Quantum bond vibrations in a C₁₆H₁₂⁻ skeleton with one five-membered ring and two eight-membered rings

In a Su–Schrieffer–Heeger model without Coulomb terms, 17 π electrons in all, each of spin ½, move on 16 carbon atoms, bonded along 1–2–3–4–5–6–7–8–1, 4–16–15–14–13–12–11–5, 6–9–10–11. The one-electron matrix h has −t on each of the 18 bonds, and each t is the coordinate of its own untruncated oscillator, with the potential (t − 1)²/κ and the quantum ω. In units of an unstrained bond's hopping, κ = 0.6 and ω = 0.05. Enclose the ground energy E, counted from the free oscillators' zero-point energy.

Bounds are rounded outwards (lower ones down, upper ones up), and both terms of a bond's energy are rounded so as to lower it. The tables' gaps come from the printed numbers.

At t = 1, det(x + h) = (x + 1)(x² + x − 1)(x⁴ − x³ − 4x² + 4x + 1)(x⁹ − x⁸ − 11x⁷ + 10x⁶ + 38x⁵ − 31x⁴ − 44x³ + 31x² + 6x − 1). The occupied Hückel levels are −2.435, −1.840, −1.827, −1.520, −1.338, −0.872, −0.618, −0.112, 0.209, the last singly, which give −20.915. A Lewis structure that doubles 1–8, 2–3, 4–16, 5–11, 6–7, 9–10, 12–13, at t = 1.6, gives E ≤ −7·2.6 = −18.2.

At any geometry the electrons' energy is at least −tr|X| + μ, with X = h − μ, and tr|X| ≤ tr(A + XA⁻¹X)/2 for every matrix A > 0. That is quadratic in the t's, so H lies above a set of softened harmonic oscillators. For μ = 0 and a diagonal A, each atom adds −A/2. A bond gains −ct², with c the mean of 1/A on its two atoms, and its ground energy is −c/(1 − κc) + (ω/2)(√(1 − κc) − 1).
A = 2.1, as in McClelland's bound, gives E ≥ −16·1.05 − 18(0.6667 + 0.0039) = −28.8708. Better, take A = 2 on the twelve atoms with two bonds and 2.4 on the four atoms with three bonds:
nine bonds of type 2–2: c = 1/2, 1 − κc = 7/10, energy −0.7143 − 0.0041
six bonds of type 2–3: c = 11/24, 1 − κc = 29/40, energy −0.6322 − 0.0038
three bonds of type 3–3: c = 5/12, 1 − κc = 3/4, energy −0.5556 − 0.0034
So E ≥ −(12·2 + 4·2.4)/2 − 9·0.7184 − 6·0.636 − 3·0.559 = −28.7586.

From above, relaxing the bonds to t = 1 + κp, with p the bond order, moves the levels to −3.22, −2.52, −2.49, −2.06, −1.79, −1.22, −0.78, −0.30, 0.22, at an elastic cost of 3.843. From the unrounded levels, that determinant gives E ≤ −24.724, and mixing in states with one phonon and one electron–hole pair gives E ≤ −24.757 (40 ms). The tables give upper minus lower bound relative to the upper bound's gain over Hückel, here 3.842. The choice A = |X|, with μ at the Fermi level, makes the inequality exact at one geometry, but here μ lies on the half-filled level, so |X| is singular. The first two rows are worked above, and the last bound is a separate certificate with a full matrix A.
A | E ≥ | gap
a number | −28.8708 | 107%
by number of bonds | −28.7586 | 104%
optimized (60 ms) | −25.026 | 7.0%

The optimized A leaves frequencies of 0.15 to 0.86 times ω. Against the determinant it loses 0.302, 40% of that in the potential's minimum and 60% in zero-point energy, while the phonon admixture gains 0.033. Uncertified:
bonds | relaxed t | mean t in the lower bound
1–2, 14–15 | 1.44 | 1.41
1–8, 13–14 | 1.28 | 1.31
2–3, 15–16 | 1.33 | 1.35
3–4, 4–16 | 1.38 | 1.36
4–5 | 1.16 | 1.18
5–6, 5–11 | 1.36 | 1.34
6–7, 11–12 | 1.24 | 1.26
6–9, 10–11 | 1.33 | 1.32
7–8, 12–13 | 1.48 | 1.45
9–10 | 1.42 | 1.43

one change | range of relaxed t | E ≥, optimized A | E ≤ | gap
ω = 0.03 | as above | −24.952 | −24.744 | 5.4%
ω = 0.3 | as above | −25.772 | −24.888 | 22%
ω = 0.5 | as above | −26.265 | −24.971 | 32%
ω = 1 | as above | −27.340 | −25.130 | 52%
κ = 0.1 | 1.03 to 1.08 | −21.635 | −21.552 | 13%
κ = 0.2 | 1.06 to 1.15 | −22.318 | −22.191 | 10%
κ = 0.3 | 1.09 to 1.23 | −22.996 | −22.830 | 8.7%
κ = 1.2 | 1.28 to 2.00 | −29.184 | −28.646 | 7.0%
κ = 1.5 | 1.32 to 2.28 | −31.321 | −30.609 | 7.3%